22 strictly correlated electrons in a Gaussian dot with a power-law core

In the continuous plane, 22 electrons have a density ρ that is the sum of a part ∝ (1 + r²/4)⁻⁵, holding 8, and a part ∝ exp(−r²/4), holding 14. Pairs at distance d repel with w = 1/√(d² + 1). V is the least mean repulsion of any plan, a joint distribution of the 22 positions with density ρ.

Bounds on V are rounded outwards (lower ones down, upper ones up), and percentages come from the printed numbers.

A first bound uses only ∫r²ρ = 8·(4/3) + 14·4 = 200/3. As Σ_{i<j} d² = 22Σ|r_i|² − |Σr_i|², the mean d² of the 231 pairs is at most (2/21)·(200/3) ≈ 6.35, and since w is falling and convex in d², V is at least 231 times w at that d²: V ≥ 85.

Upper bounds. The mean number N(r) within r is 1, 2, … at r = 0.301, 0.435, 0.546, 0.645, 0.740, 0.832, 0.924, 1.02, 1.11, 1.21, 1.31, 1.42, 1.54, 1.66, 1.80, 1.94, 2.11, 2.30, 2.53, 2.83, 3.28. Cut ρ into 2200 thin annuli of equal weight, deal them into 100 equally likely configurations, optimize each one's angles and rotate it at random. Placing electrons at N(r) = t, 1 + t, 2 + t, … for 0 < t < 1 gives V ≤ 108.7888, the zigzag t, 2 − t, 2 + t, 4 − t, 4 + t, … gives 108.7606, and annealing the deal gives 108.7495 (15 s).

Lower bounds. Suppose w ≥ g = u(r) + u(r′) + Σ_{l≤L} K_l(r, r′) cos lθ at all radii and mutual angles θ, where each kernel K_l is positive semidefinite. Summed over all pairs and self-pairs, its term is a sum of squared multipole moments, which average at least those of ρ (zero for l > 0). So V ≥ 21∫ρu + ½∬ρρK₀ − ½Σ∫ρK_l(r, r). A semidefinite program finds g in 22 radial splines, and interval arithmetic checks it everywhere, lowering it slightly where needed. Gaps to the best plan are relative to its repulsion:
L | unknowns | V ≥ | gap | time | g at r = r′ = 1.3
0 | 253 | 83.8555 | 23% | 5 s | 0.359
1 | 506 | 101.6877 | 6.5% | 10 s | 0.477 + 0.166 cos θ
2 | 759 | 106.4807 | 2.1% | 13 s | 0.525 + 0.223 cos θ + 0.058 cos 2θ
3 | 1012 | 107.9968 | 0.69% | 15 s | 0.545 + 0.248 cos θ + 0.077 cos 2θ + 0.021 cos 3θ
4 | 1265 | 108.5024 | 0.23% | 25 s | 0.554 + 0.260 cos θ + 0.086 cos 2θ + 0.029 cos 3θ + 0.008 cos 4θ
6 | 1771 | 108.7210 | 0.026% | 33 s | 0.559 + 0.268 cos θ + 0.093 cos 2θ + 0.035 cos 3θ + 0.013 cos 4θ + 0.004 cos 5θ + 0.001 cos 6θ
8 | 2277 | 108.7331 | 0.015% | 49 s | 0.560 + 0.270 cos θ + 0.095 cos 2θ + 0.036 cos 3θ + 0.014 cos 4θ + 0.005 cos 5θ + 0.002 cos 6θ + 0.001 cos 7θ
Terms of g under 0.0005 in size are left out.

So 108.7331 ≤ V ≤ 108.7495. What follows is uncertified.

The bound's derivative approximates the Kantorovich potential v = δV/δρ; a trap −v would balance the repulsion. The last three columns are averages over the best plan, for an electron at r and for the count within r:
r | N(r) | ρ | v − v(4.1) | outward force | distance to nearest neighbour | count's variance
0.13 | 0.19 | 3.6 | 7.90 | 0.41 | 0.45 | 0.2
0.23 | 0.59 | 3.5 | 7.85 | 0.72 | 0.48 | 0.3
0.54 | 2.95 | 2.8 | 7.48 | 1.6 | 0.50 | 0.4
0.76 | 5.22 | 2.3 | 7.08 | 2.1 | 0.57 | 0.6
0.97 | 7.50 | 1.8 | 6.61 | 2.4 | 0.67 | 0.4
1.2 | 9.89 | 1.3 | 6.03 | 2.6 | 0.72 | 0.2
1.4 | 11.80 | 1.0 | 5.49 | 2.7 | 0.81 | 0.9
1.7 | 14.29 | 0.71 | 4.67 | 2.8 | 0.91 | 0.6
2.1 | 16.94 | 0.43 | 3.59 | 2.6 | 1.1 | 0.1
2.6 | 19.26 | 0.22 | 2.40 | 2.2 | 1.5 | 0.3
3.6 | 21.43 | 0.045 | 0.635 | 1.4 | 2.1 | 0.3
4.1 | 21.78 | 0.017 | 0 | 1.1 | 2.5 | 0.2

How closely the rounded series for g follow w at r = r′ = 1.3 (rounded and not yet lowered, they can slightly exceed it):
θ | w | L = 1 | L = 2 | L = 4 | L = 8
15° | 0.947 | 0.637 | 0.791 | 0.904 | 0.937
30° | 0.830 | 0.621 | 0.747 | 0.818 | 0.827
45° | 0.709 | 0.594 | 0.683 | 0.709 | 0.709
60° | 0.610 | 0.560 | 0.608 | 0.608 | 0.610
75° | 0.534 | 0.520 | 0.532 | 0.530 | 0.533
90° | 0.478 | 0.477 | 0.467 | 0.476 | 0.477
105° | 0.436 | 0.434 | 0.417 | 0.437 | 0.436
120° | 0.406 | 0.394 | 0.385 | 0.406 | 0.406
150° | 0.370 | 0.333 | 0.361 | 0.368 | 0.370
180° | 0.359 | 0.311 | 0.360 | 0.359 | 0.359

Each program's dual is a relaxed pair distribution. In any plan 22 + 2⟨Σ_{i<j} cos lθ⟩ is a mean square, but these distributions need to keep it nonnegative only for l ≤ L:
l | L = 1 | L = 2 | L = 4 | L = 8 | plan
1 | 0.1 | 0.4 | 0.2 | 0.3 | 0.3
2 | −431 | 0.5 | 0.4 | 0.8 | 1.0
3 | 86 | −412 | 3 | 2.0 | 1.4
4 | 453 | 101 | 1.1 | 6 | 6
5 | −78 | 63 | −315 | 4 | 1.8
6 | −377 | 406 | 120 | 9 | 13